Twelve impenetrable particles of unequal masses

Point particles of masses 6, 1, 6, 2, 2, 3, 1, 6, 1, 6, 6 and 6 keep that order in a hard box of length 1. H = −Σ(1/mᵢ)∂ᵢ², and ψ vanishes at every contact, so this is a billiard in a 12-simplex. Bound its ground energy E, in units of π².

Bounds are rounded outwards (lower ones down, upper ones up). Percentages come from the printed bounds.

Equal masses m are free fermions with E = 650/m, and adding mass lowers E, so 325/3 ≤ E ≤ 650.

Let s₀, …, s₁₂ be the gaps. Their product φ is positive, and its local energy Hφ/φ, whose minimum is a lower bound (Barta), is 1/(3s₀s₁) + 2/(s₁s₂) + 1/(3s₂s₃) + 1/(s₃s₄) + 1/(s₄s₅) + 2/(3s₅s₆) + 2/(s₆s₇) + 1/(3s₇s₈) + 2/(s₈s₉) + 1/(3s₉s₁₀) + 1/(3s₁₀s₁₁) + 1/(3s₁₁s₁₂). Apply AM–GM with the weights (3, 8, 2, 5, 5, 3, 8, 1, 8, 2, 3, 4)/52. The resulting monomial is least at s = (3, 11, 10, 7, 10, 8, 11, 9, 9, 10, 5, 7, 4)/104, so π²E ≥ 8×52³/(3³·4⁴·5⁵·6¹·7¹⁴·8³²·9²¹·10⁴⁰·11²²·12⁴·18⁶·24⁴)^(1/52), or E ≥ 154.2.

Dropping the kinetic energy of every (k + 1)-th particle turns it into a wall that may stand anywhere. A block between walls costs e/length², and by Hölder the blocks together cost at least (Σ∛e)³. Unequal blocks are triangles and tetrahedra, certified by finite elements. Their e and all cube roots are rounded down.

k | frozen particles | blocks' masses and e | cost
1 | 1, 3, 5, 7, 9, 11 | (1) 1; (2) 1/2; (3) 1/3; (6) 1/6; (6) 1/6; (6) 1/6 | (1 + 0.793 + 0.693 + 0.550 + 0.550 + 0.550)³ ≥ 70.75
1 | 2, 4, 6, 8, 10, 12 | (6) 1/6; (6) 1/6; (2) 1/2; (1) 1; (1) 1; (6) 1/6 | (0.550 + 0.550 + 0.793 + 1 + 1 + 0.550)³ ≥ 87.70
2 | 1, 4, 7, 10 | (1, 6) 2.475; (2, 3) 2.062; (6, 1) 2.475; (6, 6) 5/6 | (1.352 + 1.272 + 1.352 + 0.941)³ ≥ 118.8
2 | 2, 5, 8, 11 | (6) 1/6; (6, 2) 1.555; (3, 1) 3.111; (1, 6) 2.475; (6) 1/6 | (0.550 + 1.158 + 1.459 + 1.352 + 0.550)³ ≥ 130.2
2 | 3, 6, 9, 12 | (6, 1) 2.475; (2, 2) 5/2; (1, 6) 2.475; (6, 6) 5/6 | (1.352 + 1.357 + 1.352 + 0.941)³ ≥ 125.1
3 | 1, 5, 9 | (1, 6, 2) 7.398; (3, 1, 6) 5.925; (6, 6, 6) 7/3 | (1.948 + 1.809 + 1.326)³ ≥ 131.3
3 | 2, 6, 10 | (6) 1/6; (6, 2, 2) 5.063; (1, 6, 1) 9.806; (6, 6) 5/6 | (0.550 + 1.717 + 2.140 + 0.941)³ ≥ 152.9
3 | 3, 7, 11 | (6, 1) 2.475; (2, 2, 3) 6.125; (6, 1, 6) 4.941; (6) 1/6 | (1.352 + 1.829 + 1.703 + 0.550)³ ≥ 160.4
3 | 4, 8, 12 | (6, 1, 6) 4.941; (2, 3, 1) 8.346; (1, 6, 6) 5.220 | (1.703 + 2.028 + 1.734)³ ≥ 163.2

Each particle moves in k of its k + 1 rows, so E ≥ 70.75 + 87.70 ≥ 158.4, E ≥ (118.8 + 130.2 + 125.1)/2 ≥ 187.0 and E ≥ (131.3 + 152.9 + 160.4 + 163.2)/3 ≥ 202.6. From above, try Πsᵃ, with a power a for each gap.

gap | adjacent Σ1/m | a | Σ(1/m)/(2a − 1) | mean s
s₀ | 1/6 | 1 | 1/6 | 3/52.5 = 0.057
s₁ | 1/6 + 1 = 7/6 | 7/4 | 7/15 | 4.5/52.5 = 0.086
s₂ | 1 + 1/6 = 7/6 | 7/4 | 7/15 | 4.5/52.5 = 0.086
s₃ | 1/6 + 1/2 = 2/3 | 3/2 | 1/3 | 4/52.5 = 0.076
s₄ | 1/2 + 1/2 = 1 | 7/4 | 2/5 | 4.5/52.5 = 0.086
s₅ | 1/2 + 1/3 = 5/6 | 3/2 | 5/12 | 4/52.5 = 0.076
s₆ | 1/3 + 1 = 4/3 | 7/4 | 8/15 | 4.5/52.5 = 0.086
s₇ | 1 + 1/6 = 7/6 | 7/4 | 7/15 | 4.5/52.5 = 0.086
s₈ | 1/6 + 1 = 7/6 | 7/4 | 7/15 | 4.5/52.5 = 0.086
s₉ | 1 + 1/6 = 7/6 | 7/4 | 7/15 | 4.5/52.5 = 0.086
s₁₀ | 1/6 + 1/6 = 1/3 | 5/4 | 2/9 | 3.5/52.5 = 0.067
s₁₁ | 1/6 + 1/6 = 1/3 | 5/4 | 2/9 | 3.5/52.5 = 0.067
s₁₂ | 1/6 | 1 | 1/6 | 3/52.5 = 0.057

With Σ(2a + 1) = 52.5 and the fourth column's sum, Dirichlet's integral gives π²E ≤ 51.5×50.5×(863/180)/4. A polynomial factor improves on it:

degree | terms | E ≤ | excess over 202.6 | time
0 | 1 | 315.9 | 56% | 9 ms
1 | 13 | 308.0 | 52% | 10 ms
2 | 91 | 285.2 | 41% | 30 ms
3 | 455 | 276.6 | 37% | 0.8 s

So 202.6 ≤ E ≤ 276.6, where the lower bound is that of k = 3. The last trial state has the mean gaps (0.049, 0.089, 0.089, 0.075, 0.086, 0.081, 0.094, 0.090, 0.089, 0.089, 0.060, 0.060, 0.049).